Glauber dynamics of the hard-core gas on the cubic lattice with a site on every edge

Every site of the cubic lattice with a site on every edge (each corner site has 6 neighbours; each edge site has 2 neighbours) has a particle (●) or none (○). A configuration's weight has a factor 0 per bond with both ends occupied, 1/8 per particle on corner sites and 3 per particle on edge sites. At rate 1 each site is redrawn given the rest. Bound the generator's least nonzero decay rate Δ, for all large periodic systems whose sides are multiples of 6 cells.

All bounds and ranges are rounded outwards (lower limits down, upper ones up). The percentage width comes from the printed bounds.

Dobrushin's bound. A one-site difference between two coupled copies heals at rate 1. It spreads to a neighbour no faster than its influence, the total variation by which it changes that neighbour's law. So Δ ≥ 1 − Σ influence. Throughout, outside neighbours are treated as independent, even if shared or adjacent, which only adds cases. A site's law, as one neighbour (the partner) changes, with one row for each value of its odds:
other neighbours | odds ●:○ without the partner | P(●) if the partner is ●, ○ | influence
corner site:
●●●●● | 0:1 | 0, 0 | 0
○○○○○ | 1:8 | 0, 1/9 | 1/9
edge site:
● | 0:1 | 0, 0 | 0
○ | 3:1 | 0, 3/4 | 3/4
Here weighting corner and edge sites 5:1 multiplies each term by the neighbour's weight over the site's, and 1 − max((6/5)·3/4, 10·1/9) is −1/9, so it fails.

Pairs. Minus the generator is a sum H of projectors hₓ = 1 − (conditional average over site x), which commute unless adjacent, so H² ≥ H + Σ{h,h′} over bonds. Also {h,h′} ≥ −c(th + h′/t) for any t > 0, with c the two sites' maximal correlation given the rest. The largest distinct values:
their odds without each other | joint weights | c²
1:8, 3:1 | [[0,1], [24,8]] | 24²/(1·32·24·9) = 1/12
So c ≤ 0.2887. Then weighting corner and edge sites 7:4 multiplies each term by the neighbour's weight over the site's, and 1 − max((24/7)·0.2887, (7/2)·0.2887) is about −0.010, so it fails.

Clusters. A semidefinite program shares the products in H² among the bonds and the connected sets of k sites, so that each set's Σb{h,h′} + Σah is ≥ 0 for every boundary. Then Δ ≥ 1 − Σa, summed over the sets that contain a site.
k | shapes | boundary cases | Δ ≥ (each a constant) | Δ ≥ (each a depends on the neighbours) | unknowns in the latter | seconds
2 | 1 | 3 | none | none | 2 | 0.02
3 | 2 | 11 | 0.292 | 0.292 | 10 | 0.04
4 | 2 | 18 | 0.454 | 0.454 | 16 | 0.1
5 | 4 | 40 | 0.607 | 0.607 | 35 | 0.4
Without the positive products of non-neighbours, k = 5 gives 0.140.

Upper bound. Δ ≤ ⟨H²⟩/⟨H⟩ for any test function. Take Σεₓuₓ, with u = 1, 0 on ●, ○ and ε alternating in sign. With dₓ = hₓuₓ, the ratio is 1 + 2Σ_bonds Re(ε*ε′)⟨dd′⟩/Σ_sites |ε|²⟨d²⟩. Each average lies between its extremes over all boundary conditions of a surrounding patch:
patch | ⟨d²⟩ corner | ⟨d²⟩ edge | ⟨dd′⟩ | Δ ≤
8 sites (0.03 s) | 0 to 0.0294 | 0.175 to 0.188 | 0 to 0.0203 | 1.00
10 sites (0.04 s) | 0.00002 to 0.00225 | 0.175 to 0.188 | 0 to 0.0203 | 1.00
14 sites (0.07 s) | 0.000027 to 0.000046 | 0.18 to 0.188 | 0.00001 to 0.00564 | 1.000
20 sites (2 s) | 0.000027 to 0.000046 | 0.187 to 0.1875 | 0.00002 to 0.000032 | 1.000
Where the ranges allow a ratio of 1 or more, the bound comes from u on a single site, whose ratio is exactly 1. Per cell, the last is 1 + (−12·0.00002)/(0.000046 + 3·0.1875). So 0.607 ≤ Δ ≤ 1.000, a width of 39% of the upper bound.